Bound states of a network with seven attractive vertices and two leads

The wires are AC, BE, CF, FG, GI, HJ, JL, LM of length 1; AB, AD, EG, FH, IK of length 2. Half-infinite leads start at H and J. A continuous ψ has the energy ∫ψ′² + Σαψ(vertex)², with α = −3 at D, E, I and L; α = −2 at B, G and M; α = 0 at A, F and H; α = 2 at C, J and K. Count the levels λ = −κ² below the continuum, and bound them.

Bounds on λ and κ are rounded outwards (lower ones down, upper ones up), and for the supersolution κ coth κℓ is rounded down and κ/sinh κℓ up. Percentages and factors come from the printed bounds, and are rounded up.

For given vertex values, named after the vertices, the least energy is approached with ψ linear on the wires and nearly constant on the leads:

2A² − B²/2 + 4C² − 5D²/2 − 3E²/2 + 5F²/2 + G²/2 + 3H²/2 − 3I²/2 + 4J² + 5K²/2 − L² − M² − AB − 2AC − AD − 2BE − 2CF − EG − 2FG − FH − 2GI − 2HJ − IK − 2JL − 2LM
= −(5/2)(D + A/5)² + (5/2)(K − I/5)² − (8/5)(I + 5G/8)² − (M + L)² + (21/10)(A − 5B/21 − 10C/21)² − (13/21)(B + 5C/13 + 21E/13)² + (47/13)(C + 5E/47 − 13F/47)² + (7/94)(E + 10F/7 − 47G/7)² − (125/56)(G + 16F/125)² + (527/250)(F − 125H/527)² + (728/527)(H − 527J/728)² + (2385/728)(J − 728L/2385)² − (728/2385)L².

With six negative squares, there are exactly six negative levels.

Cutting every wire at its midpoint lowers all levels, and forcing ψ = 0 at a vertex's neighbours raises the lowest. Either way, each attractive vertex is left at the centre of a star, whose κ solves one equation.

vertex | cut star | pinned star
B | κ[tanh(κ/2) + tanh(κ)] = 2, κ ≤ 1.362 | κ[coth(κ) + coth(2κ)] = 2, κ ≥ 0.742
D | κ[tanh(κ)] = 3, κ ≤ 3.015 | κ[coth(2κ)] = 3, κ ≥ 2.99
E, I | κ[tanh(κ/2) + tanh(κ)] = 3, κ ≤ 1.803 | κ[coth(κ) + coth(2κ)] = 3, κ ≥ 1.4
G | κ[2 tanh(κ/2) + tanh(κ)] = 2, κ ≤ 1.107 | unbound: Σ1/ℓ = 5/2 ≥ 2
L | κ[2 tanh(κ/2)] = 3, κ ≤ 1.981 | κ[2 coth(κ)] = 3, κ ≥ 1.28
M | κ[tanh(κ/2)] = 2, κ ≤ 2.4 | κ[coth(κ)] = 2, κ ≥ 1.91

So −9.10 ≤ λ₁ ≤ −8.94.

For given vertex values, the least energy plus κ²∫ψ² is a quadratic form. Its matrix Q has the diagonal α + κ×(leads) + Σκ coth κℓ and the off-diagonals −κ/sinh κℓ. At κ = 3.01, (κ coth κℓ, κ/sinh κℓ) is (3.024, 0.298) for ℓ = 1; (3.010, 0.015) for ℓ = 2. Rounded down and applied to (1, 1, 1, 20, 1, 1, 1, 1, 1, 1, 1, 1, 1), Q gives

A: 9.044×1 − 0.015×(1 + 20) − 0.298×1 = 8.431
B: 4.034×1 − 0.015×1 − 0.298×1 = 3.721
C: 8.048×1 − 0.298×(1 + 1) = 7.452
D: 0.010×20 − 0.015×1 = 0.185
E: 3.034×1 − 0.298×1 − 0.015×1 = 2.721
F: 9.058×1 − 0.298×(1 + 1) − 0.015×1 = 8.447
G: 7.058×1 − 0.015×1 − 0.298×(1 + 1) = 6.447
H: 9.044×1 − 0.015×1 − 0.298×1 = 8.731
I: 3.034×1 − 0.298×1 − 0.015×1 = 2.721
J: 11.058×1 − 0.298×(1 + 1) = 10.462
K: 5.010×1 − 0.015×1 = 4.995
L: 3.048×1 − 0.298×(1 + 1) = 2.452
M: 1.024×1 − 0.298×1 = 0.726

Such a positive vector with no negative row (a supersolution) makes Q positive semidefinite, so λ₁ ≥ −9.0601. In general Q has one negative pivot for each level below −κ². Take the pivots from A to M.

At κ = 3 they are 9.01, 4.01, 8.02, 1.2×10⁻⁵, 2.99, 9.02, 7.02, 9.01, 3.00, 11.0, 5.00, 3.02, 0.985, and at 2.999 the negative one is D's −0.00099, so −9.0000 ≤ λ₁ ≤ −8.9940.
At κ = 2.133 they are 6.46, 2.33, 6.35, −0.867, 1.21, 6.48, 4.48, 6.46, 1.27, 8.48, 4.13, 1.36, 3.9×10⁻⁶, and at 2.132 the negative ones are D's −0.87 and M's −0.0014, so −4.5497 ≤ λ₂ ≤ −4.5454.
At κ = 1.604 they are 4.96, 1.35, 5.39, −1.39, 0.012, 5.00, 1.63, 4.95, 0.072, 6.99, 3.37, 0.414, −1.35, and at 1.603 the negative ones are D's −1.4, I's −0.0084 and M's −1.4, so −2.5729 ≤ λ₃ ≤ −2.5696.
At κ = 1.509 they are 4.70, 1.18, 5.22, −1.49, −0.238, 4.75, 2.83, 4.68, 0.0066, 6.73, 0.200, 0.255, −2.27, and at 1.508 the negative ones are D's −1.5, E's −0.24, K's −1.4 and M's −2.3, so −2.2771 ≤ λ₄ ≤ −2.2740.
At κ = 0.557 they are 2.48, −0.275, 3.93, −2.36, 2.03, 2.66, 0.490, 2.25, −3.08, 4.36, 2.75, −1.00, 0.00020, and at 0.556 the negative ones are B's −0.28, D's −2.4, I's −3.1, L's −1.0 and M's −0.00063, so −0.3103 ≤ λ₅ ≤ −0.3091.
At κ = 0.219 they are 2.08, −0.565, 3.65, −2.57, 0.262, 2.25, −0.614, 1.71, 0.106, 3.43, 0.167, −1.52, −0.338, and at 0.218 the negative ones are B's −0.57, D's −2.6, G's −0.62, K's −0.28, L's −1.0 and M's −0.037, so −0.04797 ≤ λ₆ ≤ −0.04752.

Against those upper bounds, κ² of the deepest cut stars overstates the binding energies by at most 1.1%, 27%, 53%, 43%, a factor of 11 and a factor of 40, and the supersolution, with κ set just above the numerical ground state's, overstates the first by at most 0.74%.